The saturation field of a spin-½ Heisenberg strip with two sites and two triangles per cell

Each cell n ∈ ℤ has spins aₙ and bₙ of length ½ (ħ = 1), and

H = H₀ − h Sᶻ_total, with H₀ = Σₙ [−aₙ·bₙ − aₙ·aₙ₊₁ + 2 (aₙ·bₙ₊₁ + bₙ·aₙ₊₁)].

Bracket h_sat, the least h at which the polarized state is a ground state.

Bounds and percentage ranges are rounded outwards (lower ends down, upper ends up), sometimes with a tiny safety margin, but values after ≈ are rounded to the nearest. Excesses come from the printed numbers.

The polarized state has ⟨H₀⟩ = −2 × 1/4 + 2 × 2 × 1/4 = 0.5 per cell. A magnon (one spin lowered by a step) of momentum k costs an eigenvalue of h + T, where the Hermitian matrix T has

T_aa = −0.5 − cos k, T_bb = −1.5, T_ab = −0.5 + 2 cos k.

With u = cos k, det(h + T) = h² − uh − 2h − 4u² + 3.5u + 0.5. This is h(h − 3) at k = 0 and h² − h − 7 at k = π. Over all k, the largest root in h occurs at k = π. Below it a magnon lowers the energy, so h_sat ≥ h₁ = (1 + √29)/2 ≈ 3.19258.

For each spin let ν = ½ − Sᶻ and β = S⁺. Then, summing the quadratic form over sites, H = const + β†(h + T)β + V, with

V = Σₙ [−ν(aₙ)ν(bₙ) − ν(aₙ)ν(aₙ₊₁) + 2 [ν(aₙ)ν(bₙ₊₁) + ν(bₙ)ν(aₙ₊₁)]].

Magnons attract through ν(aₙ)ν(bₙ) and ν(aₙ)ν(aₙ₊₁), so h₁ might not suffice.

N magnons that change H₀ by E prove h_sat ≥ −E/N. On Bloch sums of the magnon pairs a₁b₁, a₁a₂, a₁b₃ and b₁b₂ with momentum 0, H₀ changes by [[−3, 2, 0, 2], [2, −2, 1, 0], [0, 1, −2, 1], [2, 0, 1, −3]], with lowest level at most −5.8739, so h_sat ≥ 2.9369, not yet above h₁. Each row below limits the span from the first magnon to the last, in sites ordered a₁, b₁, a₂, …, which cramps the larger N.

N | greatest span | states | momentum | mean span | h_sat ≥ | above h₁?
2 | 48 | 96 | 0 | 5.7 | 3.2089 | yes
3 | 24 | 552 | π | 13.3 | 3.1793 | no
4 | 16 | 1120 | 0 | 11.0 | 3.0962 | no
5 | 12 | 990 | π | 10.2 | 2.7540 | no
6 | 12 | 1584 | 0 | 10.7 | 2.5597 | no

The two magnons favour a₁b₁ (18%), b₁b₂ (17%) and a₁a₂ (10%), with the rest spread over other configurations.

From above, H is the sum of the translates of

K = −(1/2) (a₁·b₁ + a₂·b₂) − a₁·a₂ + 2 (a₁·b₂ + b₁·a₂) − h[(1/2) (aᶻ₁ + aᶻ₂ + bᶻ₁ + bᶻ₂)],

whose polarized state lies below all its states with 1, 2, 3 and 4 magnons beyond h ≈ 3.193, 3.50000, 1.064 and 0.000, so h_sat ≤ 3.50001. Longer runs of sites, and added terms that cancel between translates, give these upper bounds:

best cluster tried of each length | equal shares | best terms added | excess over 3.2089 | time
a₁…b₂ | 3.50001 | 3.50001 | 9.1% | 0.04 s
a₁…a₃ | 4.764 | 3.370 | 5.0% | 0.06 s
b₁…a₄ | 6.123 | 3.310 | 3.2% | 0.07 s
a₁…a₄ | 3.957 | 3.304 | 3.0% | 0.1 s
a₁…b₄ | 3.839 | 3.304 | 3.0% | 0.3 s
b₁…b₅ | 3.882 | 3.270 | 1.9% | 2 s

So 3.2089 ≤ h_sat ≤ 3.270, which exceeds h₁ by 0.51 to 2.43%. The lower bound comes from the row with N = 2 and greatest span 48, and the upper from the row b₁…b₅, by separate certificates that are not printed.

With coupling g on aₙ·bₙ₊₁ + bₙ·aₙ₊₁, and 2, 3 and 4 magnons kept within spans of only 32, 16 and 10 sites, which can understate or hide their binding:

g | h₁ | reached at | from 2 to 4 magnons | best upper bound on a₁…b₄
0.5 | −1 + √2 ≈ 0.4142 | k = π | not needed | 0.4143
1 | (−1 + √13)/2 ≈ 1.3028 | k = π | no clear gain | 1.3430
3 | (3 + √53)/2 ≈ 5.1401 | k = π | 5.1620 (N = 2) | 5.2874
4 | (5 + √85)/2 ≈ 7.1098 | k = π | 7.1323 (N = 2) | 7.2788
6 | (9 + √173)/2 ≈ 11.0765 | k = π | 11.0950 (N = 2) | 11.2697